A waveguide of width 4 with one bulge

x | 0 | 2 | 6 | 8 | 9 | 11 | 14 | 15 | 18
ceiling | 4 | 6 | 2 | 3 | 3 | 3 | 3 | 3 | 2
floor | 0 | 1 | 0 | −1 | 0 | 1 | 1 | 0 | −2

Two hard walls run straight between these heights, and level beyond them. Bound the eigenvalues λₙ of −∇² below the continuum.

Bounds are rounded outwards (lower ones down, upper ones up).

The continuum's edge is π²/16 = 0.6168503. A cross-section of width w costs at least V = π²/w², so the lowest level of −f″ + Vf is a lower bound. Trial states f(x) times the local transverse ground state instead see W = V + (π²(a² + ab + b²)/3 + (a − b)²/4)/w², where a and b are the floor's and ceiling's slopes. So every level of −f″ + Wf is an upper bound (Born–Huang).

x | w | a, b | Ww²
0 to 2 | 4 to 5 | 1/2, 1 | 19π²/12 + 1/16 = 15.69
2 to 6 | 5 to 2 | −1/4, −1 | 23π²/16 + 9/64 = 14.33
6 to 8 | 2 to 4 | −1/2, 1/2 | 13π²/12 + 1/4 = 10.94
8 to 9 | 4 to 3 | 1, 0 | 4π²/3 + 1/4 = 13.41
9 to 11 | 3 to 2 | 1/2, 0 | 13π²/12 + 1/16 = 10.75
11 to 14 | 2 | 0, 0 | π² = 9.870
14 to 15 | 2 to 3 | −1, 0 | 4π²/3 + 1/4 = 13.41
15 to 18 | 3 to 4 | −2/3, −1/3 | 34π²/27 + 1/36 = 12.46

At the energy edge − κ², the solution that decays on the left starts with f′/f = κ. By Sturm, a level lies lower exactly if f has a node or ends with f′/f < −κ. In unit steps, integrate with each step's least V at κ = 0.2, and with its largest W at κ = 0. The integration carries unrounded values.

to x | w there | least V | f′/f | largest W | f′/f
1 | 9/2 | 0.487 | 0.089 | 0.981 | 0.325
2 | 5 | 0.395 | −0.096 | 0.775 | 0.363
3 | 17/4 | 0.395 | −0.322 | 0.793 | 0.394
4 | 7/2 | 0.546 | −0.524 | 1.170 | 0.647
5 | 11/4 | 0.806 | −0.606 | 1.895 | 1.068
6 | 2 | 1.305 | −0.029 | 3.582 | 1.696
7 | 3 | 1.097 | 0.427 | 2.736 | 1.468
8 | 4 | 0.617 | 0.328 | 1.216 | 0.883
9 | 3 | 0.617 | 0.278 | 1.490 | 0.926
10 | 5/2 | 1.097 | 0.584 | 1.721 | 1.035
11 | 2 | 1.579 | 0.932 | 2.689 | 1.413
12 | 2 | 2.467 | 1.342 | 2.467 | 1.364
13 | 2 | 2.467 | 1.373 | 2.467 | 1.361
14 | 2 | 2.467 | 1.375 | 2.467 | 1.360
15 | 3 | 1.097 | 0.836 | 3.352 | 1.642
16 | 10/3 | 0.888 | 0.636 | 1.384 | 0.974
17 | 11/3 | 0.734 | 0.490 | 1.121 | 0.766
18 | 4 | 0.617 | 0.357 | 0.926 | 0.618

The first ends above −0.2 with no node, so no level is below 0.5768. The second fails to show binding. These and finer steps give these levels, where with V only the first is a bound:

step | levels with V | with W
1 | 0.5798 | unbound
1/4 | 0.6057 | unbound
1/32 | 0.61161 | unbound

Neumann cuts at x = 0 and 18 leave level 1 at or above 0.7230, so no level lies below the edge. The stepped V also has one spurious level.